# Ruling out fractional charges with products of consecutive integers: one C=N bond and one lone pair of the anion [CH2-]N=S

The anion CH₂NS⁻ (SMILES [CH2-]N=S). Bond lengths in Å: C–N 1.27. We keep 6 electrons in 5 atom-centred combinations of RHF/6-31G* orbitals, and freeze the other 26. They are 1 = sp(C→N), 2 = sp(N→C), 3 = p(S), 4 = p(C), 5 = p(N). Only h_pp and the Coulomb integrals (pp|qq) are kept, with the mean field of the other repulsion integrals included in h.

H = Σ h_pq E_pq + ½ Σ (pq|rs) (E_pq E_rs − δ_qr E_ps), where E_pq = a†_p↑ a_q↑ + a†_p↓ a_q↓. It is defined by these rounded integrals, in units of 5 millihartree, with h_pq = h_qp and (pq|rs) = (qp|rs) = (rs|pq). Any others are zero.
h11 = −458, h22 = −558, h33 = −295, h44 = −394, h55 = −487
(11|11) = 161, (11|22) = 118, (11|33) = 43, (11|44) = 121, (11|55) = 89, (22|22) = 203, (22|33) = 53, (22|44) = 85, (22|55) = 149, (33|33) = 91, (33|44) = 38, (33|55) = 56, (44|44) = 119, (44|55) = 71, (55|55) = 147

Proved bounds with decimals are rounded down, and the gaps between bounds come from the printed numbers. Means, estimates and other approximate numbers below are rounded one at a time, so a list of them can miss its exact total in the last digit, and one that shows as zero may just be small. The bounds and gains that are used to compare choices come from unrounded coefficients, so a proof with rounded ones can differ from them. Choices that are combined are tuned again together, so their gains do not simply add.

With no hopping, H depends only on the occupations n_p, which are 0, 1 or 2 and add up to 6:
H = Σ h_pp n_p + ½ Σ (pp|pp) n_p (n_p − 1) + Σ_{p<q} (pp|qq) n_p n_q.
Its lowest value E belongs to the best way of assigning whole electrons to the atoms' orbitals. Finding that is hard in general, and a lower bound that is to stay tight as a real molecule's bonds are pulled apart has to solve a problem of this type. The aim is to prove which assignment is best without listing them all.

## Letting the occupations be any real numbers

Eliminate n5 with the total, and complete the square in each of the others. The weights are all positive, and the constant that is left gives E ≥ −1393.54. All the squares vanish when every orbital has the same potential, as in electronegativity equalization, which happens at
n ≈ (0.28, 1.33, 1.80, 1.60, 0.98).

## A good assignment

Rounding these so as to keep their total gives the occupations 01221, with the energy −1382. Now try moving one electron at a time.
From 01221, the best moves change the energy by 26 for 3 → 5, −1 for 4 → 1, 28 for 4 → 2 and 5 for 5 → 2. Take 4 → 1.
From 11211, the best moves change the energy by 29 for 1 → 2, 1 for 1 → 4, 32 for 2 → 5 and 20 for 5 → 2. None of them lowers it, so E ≤ −1383.

## Using that they are integers

Any sum q of occupations, with signs, is an integer, so (q − k)(q − k − 1) ≥ 0 for every integer k. Products of any two of the n_p and 2 − n_p are nonnegative too. We may subtract positive multiples of these from H, so long as its quadratic part stays positive, and complete the squares again. A product can help only if it is negative where the bound is now reached. And if the proof is to be exact, the product must be zero for the best assignment.

So in each round we use the unrounded occupations to evaluate (q − k)(q − k − 1) for every short sum q, with the k that makes it lowest, and every product of two of the n_p and 2 − n_p. Each table below has up to ten of the negative ones, picked to favour those that are short, strongly negative, and zero for our assignment. Rounding their tuned multiples can make the quadratic part negative, so we try five choices of safety margin and number of decimals, and keep the first whose bound rounds up to the highest integer.

## Round 1

With sums of up to three occupations, there are 110 products to choose from.

| product | its value there | gain, if it alone is added (computed) |
| --- | --- | --- |
| (n2 − 1)(n2 − 2) | −0.22 | 2.4 |
| (n3 − 1)(n3 − 2) | −0.16 | 1.8 |
| (n4 − 1)(n4 − 2) | −0.24 | 2.3 |
| n1 (n1 − 1) | −0.20 | 1.2 |
| (n1 + n2 − 1)(n1 + n2 − 2) | −0.24 | 2.2 |
| (n1 − n3 + 2)(n1 − n3 + 1) | −0.25 | 2.7 |
| (n2 + n5 − 2)(n2 + n5 − 3) | −0.22 | 4.3 |
| (n2 − n3 + 1)(n2 − n3) | −0.25 | 3.7 |
| (n3 + n4 − 3)(n3 + n4 − 4) | −0.24 | 2.5 |
| (n4 + n5 − 2)(n4 + n5 − 3) | −0.24 | 1.7 |

Each of these is zero for 11211.

Tuning all the multiples together, and leaving out those that add little, subtract
14(n2 − 1)(n2 − 2) + 12(n3 − 1)(n3 − 2) + 8(n1 + n2 − 1)(n1 + n2 − 2) + 20(n2 + n5 − 2)(n2 + n5 − 3) + 10(n3 + n4 − 3)(n3 + n4 − 4)
Completing the squares exactly then gives E ≥ −1383.28.

## Result

Every assignment has an integer energy, so the bound can be rounded up. That proves that E = −1383 exactly for this Hamiltonian, and that no assignment is better than 11211. Letting the occupations be any real numbers made the first bound too low by about 53 millihartree.

# The same method for one C=N bond and one lone pair of the anion [CH2-]N=S with its C–N bond stretched to 1.50 Å

The anion CH₂NS⁻ (SMILES [CH2-]N=S), with its C–N bond stretched from 1.27 to 1.50 Å. We keep 6 electrons in 5 atom-centred combinations of RHF/6-31G* orbitals, and freeze the other 26. They are 1 = sp(C→N), 2 = sp(N→C), 3 = p(S), 4 = p(C), 5 = p(N). Only h_pp and the Coulomb integrals (pp|qq) are kept, with the mean field of the other repulsion integrals included in h.

H = Σ h_pq E_pq + ½ Σ (pq|rs) (E_pq E_rs − δ_qr E_ps), where E_pq = a†_p↑ a_q↑ + a†_p↓ a_q↓. It is defined by these rounded integrals, in units of 5 millihartree, with h_pq = h_qp and (pq|rs) = (qp|rs) = (rs|pq). Any others are zero.
h11 = −439, h22 = −517, h33 = −290, h44 = −367, h55 = −458
(11|11) = 153, (11|22) = 102, (11|33) = 41, (11|44) = 114, (11|55) = 79, (22|22) = 186, (22|33) = 53, (22|44) = 74, (22|55) = 141, (33|33) = 91, (33|44) = 36, (33|55) = 56, (44|44) = 113, (44|55) = 63, (55|55) = 143

With no hopping, H depends only on the occupations n_p, which are 0, 1 or 2 and add up to 6:
H = Σ h_pp n_p + ½ Σ (pp|pp) n_p (n_p − 1) + Σ_{p<q} (pp|qq) n_p n_q.
Its lowest value E belongs to the best way of assigning whole electrons to the atoms' orbitals.

## Letting the occupations be any real numbers

Eliminate n5 with the total, and complete the square in each of the others. The weights are all positive, and the constant that is left gives E ≥ −1328.95. All the squares vanish when every orbital has the same potential, as in electronegativity equalization, which happens at
n ≈ (0.82, 1.24, 1.77, 1.21, 0.96).

## A good assignment

Rounding these so as to keep their total gives the occupations 11211, with the energy −1325. Now try moving one electron at a time.
From 11211, the best moves change the energy by 17 for 1 → 4, 33 for 2 → 5, 21 for 4 → 1 and 14 for 5 → 2. None of them lowers it, so E ≤ −1325.

## Round 1

With sums of up to three occupations, there are 110 products to choose from.

| product | its value there | gain, if it alone is added (computed) |
| --- | --- | --- |
| (n2 − 1)(n2 − 2) | −0.18 | 1.1 |
| (n3 − 1)(n3 − 2) | −0.17 | 2.4 |
| (n4 − 1)(n4 − 2) | −0.17 | 0.7 |
| n1 (n1 − 1) | −0.15 | 0.5 |
| (n1 + n3 − 2)(n1 + n3 − 3) | −0.24 | 1.9 |
| (n1 − n2 + 1)(n1 − n2) | −0.24 | 1.2 |
| (n1 − n4 + 1)(n1 − n4) | −0.24 | 0.6 |
| (n2 + n4 − 2)(n2 + n4 − 3) | −0.25 | 1.5 |
| (n2 − n3 + 1)(n2 − n3) | −0.25 | 3.3 |
| (n3 − n4)(n3 − n4 − 1) | −0.25 | 1.7 |

Each of these is zero for 11211.

Tuning all the multiples together, and leaving out those that add little, subtract
10(n2 − 1)(n2 − 2) + 19(n3 − 1)(n3 − 2) + 2(n1 + n3 − 2)(n1 + n3 − 3)
Completing the squares exactly then gives E ≥ −1325.09.

## Result

Every assignment has an integer energy, so the bound can be rounded up. That proves that E = −1325 exactly for this Hamiltonian, and that no assignment is better than 11211. Letting the occupations be any real numbers made the first bound too low by about 20 millihartree.

# The same method for 6 electrons in 5 orbitals of the anion [CH2-]N=S with its C–N bond stretched to 2.50 Å

The anion CH₂NS⁻ (SMILES [CH2-]N=S), with its C–N bond stretched from 1.27 to 2.50 Å. Bond lengths in Å: N–S 1.66. We keep 6 electrons in 5 atom-centred combinations of RHF/6-31G* orbitals, and freeze the other 26. They are 1 = p(C→N), 2 = sp(N→C), 3 = pz(N), 4 = pz(S), 5 = pz(C). Only h_pp and the Coulomb integrals (pp|qq) are kept, with the mean field of the other repulsion integrals included in h.

H = Σ h_pq E_pq + ½ Σ (pq|rs) (E_pq E_rs − δ_qr E_ps), where E_pq = a†_p↑ a_q↑ + a†_p↓ a_q↓. It is defined by these rounded integrals, in units of 5 millihartree, with h_pq = h_qp and (pq|rs) = (qp|rs) = (rs|pq). Any others are zero.
h11 = −334, h22 = −422, h33 = −399, h44 = −271, h55 = −293
(11|11) = 125, (11|22) = 58, (11|33) = 48, (11|44) = 32, (11|55) = 102, (22|22) = 146, (22|33) = 126, (22|44) = 54, (22|55) = 46, (33|33) = 144, (33|44) = 57, (33|55) = 40, (44|44) = 93, (44|55) = 28, (55|55) = 107

With no hopping, H depends only on the occupations n_p, which are 0, 1 or 2 and add up to 6:
H = Σ h_pp n_p + ½ Σ (pp|pp) n_p (n_p − 1) + Σ_{p<q} (pp|qq) n_p n_q.
Its lowest value E belongs to the best way of assigning whole electrons to the atoms' orbitals.

## Letting the occupations be any real numbers

Eliminate n5 with the total, and complete the square in each of the others. The weights are all positive, and the constant that is left gives E ≥ −1145.69. All the squares vanish when every orbital has the same potential, as in electronegativity equalization, which happens at
n ≈ (1.08, 1.40, 0.91, 1.57, 1.04).

## A good assignment

Rounding these so as to keep their total gives the occupations 11121, with the energy −1135. Now try moving one electron at a time.
From 11121, the best moves change the energy by 18 for 1 → 5, 7 for 3 → 2, 15 for 4 → 2 and 10 for 5 → 1. None of them lowers it, so E ≤ −1135.

## Round 1

With sums of up to three occupations, there are 110 products to choose from.

| product | its value there | gain, if it alone is added (computed) |
| --- | --- | --- |
| (n2 − 1)(n2 − 2) | −0.24 | 2.7 |
| (n4 − 1)(n4 − 2) | −0.25 | 8.3 |
| (n1 + n2 − 2)(n1 + n2 − 3) | −0.25 | 2.1 |
| (n1 + n4 − 2)(n1 + n4 − 3) | −0.23 | 1.3 |
| (n1 − n4 + 1)(n1 − n4) | −0.25 | 2.4 |
| (n2 + n5 − 2)(n2 + n5 − 3) | −0.25 | 1.3 |
| (n2 − n3)(n2 − n3 − 1) | −0.25 | 1.1 |
| (n3 + n4 − 2)(n3 + n4 − 3) | −0.25 | 3.7 |
| (n4 + n5 − 2)(n4 + n5 − 3) | −0.24 | 1.8 |
| (n4 − n5)(n4 − n5 − 1) | −0.25 | 1.9 |

Each of these is zero for 11121.

Tuning all the multiples together, and leaving out those that add little, subtract
12(n2 − 1)(n2 − 2) + 34(n4 − 1)(n4 − 2) + 4(n4 + n5 − 2)(n4 + n5 − 3)
Completing the squares exactly then gives E ≥ −1135.02.

## Result

Every assignment has an integer energy, so the bound can be rounded up. That proves that E = −1135 exactly for this Hamiltonian, and that no assignment is better than 11121. Letting the occupations be any real numbers made the first bound too low by about 53 millihartree.

# The same method for 10 electrons in 8 orbitals of methoxyamine with its O–N bond stretched to 2.50 Å

Methoxyamine (CH₅NO, SMILES CON), with its O–N bond stretched from 1.43 to 2.50 Å. Bond lengths in Å: N–H7, N–H8 1.02. We keep 10 electrons in 8 atom-centred combinations of RHF/6-31G* orbitals, and freeze the other 16. They are 1 = sp(N→H7), 2 = s(H7), 3 = sp(N→H8), 4 = s(H8), 5 = p(O→N), 6 = p(N→O), 7 = sp(N), 8 = pz(O). Only h_pp and the Coulomb integrals (pp|qq) are kept, with the mean field of the other repulsion integrals included in h.

H = Σ h_pq E_pq + ½ Σ (pq|rs) (E_pq E_rs − δ_qr E_ps), where E_pq = a†_p↑ a_q↑ + a†_p↓ a_q↓. It is defined by these rounded integrals, in millihartree, with h_pq = h_qp and (pq|rs) = (qp|rs) = (rs|pq). Any others are zero.
h11 = −5064, h22 = −3260, h33 = −5064, h44 = −3260, h55 = −3533, h66 = −4678, h77 = −4720, h88 = −3433
(11|11) = 949, (11|22) = 528, (11|33) = 743, (11|44) = 399, (11|55) = 222, (11|66) = 677, (11|77) = 645, (11|88) = 201, (22|22) = 800, (22|33) = 399, (22|44) = 280, (22|55) = 183, (22|66) = 391, (22|77) = 366, (22|88) = 172, (33|33) = 949, (33|44) = 528, (33|55) = 222, (33|66) = 677, (33|77) = 645, (33|88) = 201, (44|44) = 800, (44|55) = 183, (44|66) = 391, (44|77) = 366, (44|88) = 172, (55|55) = 757, (55|66) = 256, (55|77) = 228, (55|88) = 688, (66|66) = 668, (66|77) = 613, (66|88) = 229, (77|77) = 771, (77|88) = 206, (88|88) = 776

With no hopping, H depends only on the occupations n_p, which are 0, 1 or 2 and add up to 10:
H = Σ h_pp n_p + ½ Σ (pp|pp) n_p (n_p − 1) + Σ_{p<q} (pp|qq) n_p n_q.
Its lowest value E belongs to the best way of assigning whole electrons to the atoms' orbitals.

## Letting the occupations be any real numbers

Eliminate n8 with the total, and complete the square in each of the others. The weights are all positive, and the constant that is left gives E ≥ −23803.9. All the squares vanish when every orbital has the same potential, as in electronegativity equalization, which happens at
n ≈ (1.37, 0.59, 1.37, 0.59, 1.49, 0.77, 2.11, 1.70).

## A good assignment

Rounding these so as to keep their total gives the occupations 11111122, with the energy −23663. Now try moving one electron at a time.
From 11111122, the best moves change the energy by 21 for 2 → 1, 21 for 4 → 3, 71 for 6 → 1 and 16 for 8 → 5. None of them lowers it, so E ≤ −23663.

## Round 1

With sums of up to four occupations, there are 968 products to choose from.

| product | its value there | gain, if it alone is added (computed) |
| --- | --- | --- |
| (n1 − 1)(n1 − 2) | −0.23 | 15 |
| (n3 − 1)(n3 − 2) | −0.23 | 15 |
| (n5 − 1)(n5 − 2) | −0.25 | 17 |
| (n8 − 1)(n8 − 2) | −0.21 | 7 |
| n2 (n2 − 1) | −0.24 | 45 |
| n4 (n4 − 1) | −0.24 | 45 |
| n6 (n6 − 1) | −0.18 | 2 |
| (n1 + n7 − 3)(n1 + n7 − 4) | −0.25 | 14 |
| (n3 + n7 − 3)(n3 + n7 − 4) | −0.25 | 14 |
| (n6 + n8 − 2)(n6 + n8 − 3) | −0.25 | 6 |

Each of these is zero for 11111122.

Tuning all the multiples together, and leaving out those that add little, subtract
36(n1 − 1)(n1 − 2) + 36(n3 − 1)(n3 − 2) + 63(n5 − 1)(n5 − 2) + 197 n2 (n2 − 1) + 197 n4 (n4 − 1)
Completing the squares exactly then gives E ≥ −23683.9.

## Round 2

With the best multiples the quadratic part becomes flat in some directions, so the bound is now reached on a whole line or plane, and what matters is a product's mean over a distribution there. The distribution that the products so far can't rule out has means and variances of about
(1.21, 0.77, 1.21, 0.77, 1.00, 0.89, 2.11, 2.04) and (0.17, 0.18, 0.17, 0.18, 0.00, 0.00, 0.00, 0.00).

| product | its mean there | gain, if it alone is added (computed) |
| --- | --- | --- |
| (n7 − 2)(n7 − 3) | −0.10 | 1 |
| n6 (n6 − 1) | −0.10 | 1 |
| (n1 + n3 − 2)(n1 + n3 − 3) | −0.24 | 11 |
| (n1 − n4)(n1 − n4 − 1) | −0.25 | 11 |
| (n2 + n4 − 1)(n2 + n4 − 2) | −0.25 | 16 |
| (n2 − n3 + 1)(n2 − n3) | −0.25 | 11 |
| (n1 + n3 + n5 − 3)(n1 + n3 + n5 − 4) | −0.24 | 1 |
| (n1 + n3 + n7 − 4)(n1 + n3 + n7 − 5) | −0.25 | 7 |
| (n1 + n3 + n8 − 4)(n1 + n3 + n8 − 5) | −0.25 | 2 |
| (n2 + n4 + n5 − 2)(n2 + n4 + n5 − 3) | −0.25 | 2 |

Each of these is zero for 11111122.

Tuning all the multiples together, and leaving out those that add little, subtract in all
35(n1 − 1)(n1 − 2) + 35(n3 − 1)(n3 − 2) + 54(n5 − 1)(n5 − 2) + 197 n2 (n2 − 1) + 197 n4 (n4 − 1) + 23(n7 − 2)(n7 − 3) + 23(n1 − n4)(n1 − n4 − 1) + 28(n2 + n4 − 1)(n2 + n4 − 2) + 23(n2 − n3 + 1)(n2 − n3)
Completing the squares exactly then gives E ≥ −23665.8.

## Round 3

With the best multiples, the squares now vanish at n ≈ (1.00, 1.00, 1.00, 1.00, 1.00, 1.08, 2.00, 1.92).

| product | its value there | gain, if it alone is added (computed) |
| --- | --- | --- |
| (n6 − 1)(n6 − 2) | −0.07 | 0 |
| (n8 − 1)(n8 − 2) | −0.07 | 1 |
| (n6 − n8 + 1)(n6 − n8) | −0.13 | 1 |
| (n1 + n6 − n8)(n1 + n6 − n8 − 1) | −0.13 | 0 |
| (n1 + n8 − n6 − 1)(n1 + n8 − n6 − 2) | −0.13 | 0 |
| (n2 + n6 − n8)(n2 + n6 − n8 − 1) | −0.13 | 0 |
| (n2 + n8 − n6 − 1)(n2 + n8 − n6 − 2) | −0.13 | 0 |
| (n3 + n6 − n8)(n3 + n6 − n8 − 1) | −0.13 | 0 |
| (n3 + n8 − n6 − 1)(n3 + n8 − n6 − 2) | −0.13 | 0 |
| (n4 + n6 − n8)(n4 + n6 − n8 − 1) | −0.13 | 0 |

Each of these is zero for 11111122.

Tuning all the multiples together, and leaving out those that add little, subtract in all
37(n1 − 1)(n1 − 2) + 37(n3 − 1)(n3 − 2) + 45(n5 − 1)(n5 − 2) + 196 n2 (n2 − 1) + 196 n4 (n4 − 1) + 23(n7 − 2)(n7 − 3) + 22(n1 − n4)(n1 − n4 − 1) + 31(n2 + n4 − 1)(n2 + n4 − 2) + 22(n2 − n3 + 1)(n2 − n3) + 16(n8 − 1)(n8 − 2)
Completing the squares exactly then gives E ≥ −23665.1.

## Round 4

With the best multiples the quadratic part becomes flat in some directions, so the bound is now reached on a whole line or plane, and what matters is a product's mean over a distribution there. The distribution that the products so far can't rule out has means and variances of about
(1.15, 0.84, 1.15, 0.84, 1.03, 0.99, 2.00, 2.00) and (0.13, 0.13, 0.13, 0.13, 0.03, 0.02, 0.00, 0.00).

| product | its mean there | gain, if it alone is added (computed) |
| --- | --- | --- |
| (n1 + n3 + n6 − 3)(n1 + n3 + n6 − 4) | −0.10 | 1 |
| (n1 + n3 − n5 − 1)(n1 + n3 − n5 − 2) | −0.11 | 0 |
| (n1 − n4 − n5 + 1)(n1 − n4 − n5) | −0.12 | 0 |
| (n2 + n4 + n5 − 2)(n2 + n4 + n5 − 3) | −0.12 | 0 |
| (n2 + n5 − n3)(n2 + n5 − n3 − 1) | −0.12 | 0 |
| (n1 + n3 + n6 − n5 − 2)(n1 + n3 + n6 − n5 − 3) | −0.17 | 1 |
| (n1 + n6 − n4 − n5)(n1 + n6 − n4 − n5 − 1) | −0.17 | 1 |
| (n2 + n4 + n5 − n6 − 1)(n2 + n4 + n5 − n6 − 2) | −0.17 | 1 |
| (n2 + n4 + n5 − n8)(n2 + n4 + n5 − n8 − 1) | −0.14 | 0 |
| (n2 + n5 − n3 − n6 + 1)(n2 + n5 − n3 − n6) | −0.17 | 1 |

Each of these is zero for 11111122.

Tuning all the multiples together, and leaving out those that add little, subtract in all
37.5(n1 − 1)(n1 − 2) + 37.5(n3 − 1)(n3 − 2) + 39.8(n5 − 1)(n5 − 2) + 196.4 n2 (n2 − 1) + 196.4 n4 (n4 − 1) + 32.2(n7 − 2)(n7 − 3) + 20.5(n1 − n4)(n1 − n4 − 1) + 22.7(n2 + n4 − 1)(n2 + n4 − 2) + 20.5(n2 − n3 + 1)(n2 − n3) + 21.1(n8 − 1)(n8 − 2) + 17.6(n1 + n3 + n6 − 3)(n1 + n3 + n6 − 4)
Completing the squares exactly then gives E ≥ −23663.9.

## Result

Every assignment has an integer energy, so the bound can be rounded up. That proves that E = −23663 exactly for this Hamiltonian, and that no assignment is better than 11111122. Letting the occupations be any real numbers made the first bound too low by about 141 millihartree.